The spinless Salpeter equation for two quarks of mass 0.5 GeV in a string-breaking potential

In the continuum in three dimensions (ħ = c = 1, r in GeV⁻¹), H = 2√(p² + 0.25) + V(r), with V = −0.5/r + 2(1 − e^(−0.1r)). Bound the lowest level E for ℓ = 0, 1 and 3. Gaps are relative to the binding energy below 3.

Bounds are rounded outwards (lower ones down, upper ones up). Gaps and other percentages come from the printed numbers.

Two local substitutes for the root give lower bounds. One is Herbst's inequality, which in the sector ℓ is |p| ≥ C/r with C = 2Γ(ℓ/2 + 1)²/Γ(ℓ/2 + ½)². It's applied after √(p² + 0.25) ≥ s|p| + 0.5√(1 − s²) for any s in [0, 1]. The other uses that the square root is operator monotone: for any φ(r), 0.25 + p² ≥ M = 0.25 + φ′ + (2ℓ + 2)φ/r − φ², so H ≥ V + 2√M if M ≥ 0. From above, the root lies below each tangent (0.25 + p² + μ²)/(2μ), which gives a Schrödinger operator, and Ritz's method can take it exactly in momentum space. All bounds are proved in interval arithmetic. Brackets show the gap to the best bound on the other side.

For ℓ = 0, where the binding energy is about 1.40 (uncertified):
- With C = 2/π and s = 0.67, V + 1.34C/r ≥ 0.513, with its minimum at r ≈ 1.4, and the mass adds about 0.742, so E ≥ 1.25 (25%).
- φ = 0.5/r gives M = 0.25/r² + 0.25 and E ≥ 1.10 (36%), tightest at r ≈ 1.0.
- φ = 0.22/r + 0.49r/√(4 + r²) gives M = 0.1716/r² + 0.25 + 1.2544/√(4 + r²) − 0.2401r²/(4 + r²) − 0.49r²/(4 + r²)^(3/2) and E ≥ 1.545 (3.9%), tightest at r ≈ 3.1.
- φ = 0.07/r + 0.5r/√(4 + r²) + 0.25e^(−r) gives M = 0.0651/r² + 0.25 + 1.43/√(4 + r²) − 0.25r²/(4 + r²) − 0.5r²/(4 + r²)^(3/2) + 0.465e^(−r)/r − 0.25e^(−r) − 0.25r e^(−r)/√(4 + r²) − 0.0625e^(−2r) and E ≥ 1.565 (2.5%), tightest at r ≈ 2.6.
- The best φ solves a Klein–Gordon problem: a validated node count shows 0.25 + p² ≥ max(1.584 − V, 0)²/4, so E ≥ 1.584 (1.1%).
- The nonrelativistic tangent μ = 0.5 adds 1 to the level of p²/0.5 + V, at most 0.6921, so E ≤ 1.693 (7.8%).
- The tangent μ = 0.69 adds about 1.0523 to the level of p²/0.69 + V, at most 0.5877, so E ≤ 1.640 (4.0%).
- The radial function e^(−0.55r) has ⟨V⟩ = 797/4320 ≈ 0.1845 and ⟨p²⟩ = 0.3025, so Jensen's inequality would put its kinetic term below 1.4867. Its momentum density, ∝ p²/(p² + 0.3025)⁴, gives about 1.4176, so E ≤ 1.603 (1.4%).
- Polynomials of 4, 6 and 8 terms times e^(−1.2r) give E ≤ 1.60249, 1.59997 and 1.59985 (1.7 s).
So 1.584 ≤ E ≤ 1.59985, a gap of 1.1%. The last Ritz step gained 0.76% of that.

For ℓ = 1, where the binding energy is about 0.994 (uncertified):
- With C = π/2 and s = 0.69, V + 1.38C/r ≥ 1.0669, with its minimum at r ≈ 3.4, and the mass adds about 0.7238, so E ≥ 1.790 (22%).
- φ = 1.5/r gives M = 2.25/r² + 0.25 and E ≥ 1.762 (25%), tightest at r ≈ 3.3.
- φ = 0.06/r + 0.5r/√(4 + r²) gives M = 0.1764/r² + 0.25 + 2.44/√(4 + r²) − 0.25r²/(4 + r²) − 0.5r²/(4 + r²)^(3/2) and E ≥ 1.970 (3.7%), tightest at r ≈ 4.4.
- φ = 0.07/r + 0.4r/√(4 + r²) + 0.024r e^(−0.05r) gives M = 0.2051/r² + 0.25 + 0.11664e^(−0.05r) − 0.0012r e^(−0.05r) − 0.000576r²e^(−0.1r) + 1.944/√(4 + r²) − 0.0192r²e^(−0.05r)/√(4 + r²) − 0.16r²/(4 + r²) − 0.4r²/(4 + r²)^(3/2) and E ≥ 1.986 (2.1%), tightest at r ≈ 4.1.
- The best φ gives E ≥ 2.0029 (0.37%).
- The nonrelativistic tangent μ = 0.5 adds 1 to the level of p²/0.5 + V, at most 1.09084, so E ≤ 2.0909 (8.9%).
- The tangent μ = 0.7 adds about 1.05714 to the level of p²/0.7 + V, at most 0.97301, so E ≤ 2.0302 (2.7%).
- The radial function r e^(−0.53r) has ⟨V⟩ ≈ 0.59321 and ⟨p²⟩ = 0.2809, so Jensen's inequality would put its kinetic term below 1.45726. Its momentum density, ∝ p⁴/(p² + 0.2809)⁶, gives about 1.41781, so E ≤ 2.0111 (0.82%).
- Polynomials of 4, 6 and 8 terms times r e^(−r) give E ≤ 2.007309, 2.006634 and 2.006626 (1.4 s).
So 2.0029 ≤ E ≤ 2.006626, a gap of 0.37%. The last Ritz step gained 0.21% of that.

For ℓ = 3, where the binding energy is about 0.523 (uncertified):
- With C = 9π/8 and s = 0.73, V + 1.46C/r ≥ 1.672, with its minimum at r ≈ 6.8, and the mass adds about 0.6834, so E ≥ 2.355 (23%).
- φ = 3.5/r gives M = 12.25/r² + 0.25 and E ≥ 2.348 (25%), tightest at r ≈ 6.7.
- φ = 0.15/r + 0.136r e^(−0.1r) gives M = 1.0275/r² + 0.25 + 1.1832e^(−0.1r) − 0.0136r e^(−0.1r) − 0.018496r²e^(−0.2r) and E ≥ 2.466 (2.2%), tightest at r ≈ 2.9 and 8.3.
- φ = 0.17/r + 0.064r e^(−0.1r) + 0.4363r/(5 + r) gives M = 1.1611/r² + 0.25 + 0.55424e^(−0.1r) − 0.0064r e^(−0.1r) − 0.004096r²e^(−0.2r) + 3.778358/(5 + r) − 0.0558464r²e^(−0.1r)/(5 + r) − 0.4363r/(5 + r)² − 0.19035769r²/(5 + r)² and E ≥ 2.4747 (0.55%), tightest at r ≈ 4.5 and 9.0.
- The best φ gives E ≥ 2.4761 (0.28%).
- The nonrelativistic tangent μ = 0.5 adds 1 to the level of p²/0.5 + V, at most 1.56604, so E ≤ 2.5661 (17%).
- The tangent μ = 0.73 adds about 1.07247 to the level of p²/0.73 + V, at most 1.42154, so E ≤ 2.4941 (3.4%).
- The radial function r³ e^(−0.55r) has ⟨V⟩ ≈ 1.01728 and ⟨p²⟩ = 0.3025, so Jensen's inequality would put its kinetic term below 1.48661. Its momentum density, ∝ p⁸/(p² + 0.3025)¹⁰, gives about 1.46235, so E ≤ 2.4797 (0.69%).
- Polynomials of 4, 6 and 8 terms times r³ e^(−0.6r) give E ≤ 2.477563, 2.477558 and 2.477556 (1.6 s).
So 2.4761 ≤ E ≤ 2.477556, a gap of 0.28%. The last Ritz step gained 0.14% of that.

The step from ℓ = 0 to ℓ = 1 is therefore between 0.403 and 0.423 GeV.